Sobolev's inequality for an ellipsoidal well

A particle in three dimensions has H = −∇² − λv (ħ²/2m = 1), with v = s²/(s² + 1)⁴ and s² = 2x² − xy + 2y² − yz + 2z². Enclose the coupling λ* above which it binds.

Bounds are rounded outwards (lower ones down, upper ones up). Their gap and ratio come from the rounded numbers as printed.

Sobolev's inequality ∫|∇ψ|² ≥ 3(π/2)^(4/3)‖ψ‖₆² and Hölder's exclude binding while λ(∫v^(3/2))^(2/3) ≤ 3(π/2)^(4/3). The form s² has the matrix [[2, −1/2, 0], [−1/2, 2, −1/2], [0, −1/2, 2]], with determinant 7 and trace 6. As ∫s²v^(3/2) ds = 1/60, ∫v^(3/2) = 4π·(1/60)/√7 = √7·π/105, and λ* ≥ 3(1575π²/16)^(1/3) > 29.71.

For a trial function f(s), cut off far out, |∇s|² averages to a third of the trace. Here f = 1/√(s² + 1) has ∫s²f′² ds = 3π/16 and ∫s²vf² ds = 3π/256, so λ* ≤ 2·(3π/16)/(3π/256) = 32.

So 29.71 ≤ λ* ≤ 32.00, a gap of 7.2% of the upper bound. The bounds' ratio is 1.08, of which a factor 1.05 is the arithmetic over the geometric mean of the matrix's eigenvalues.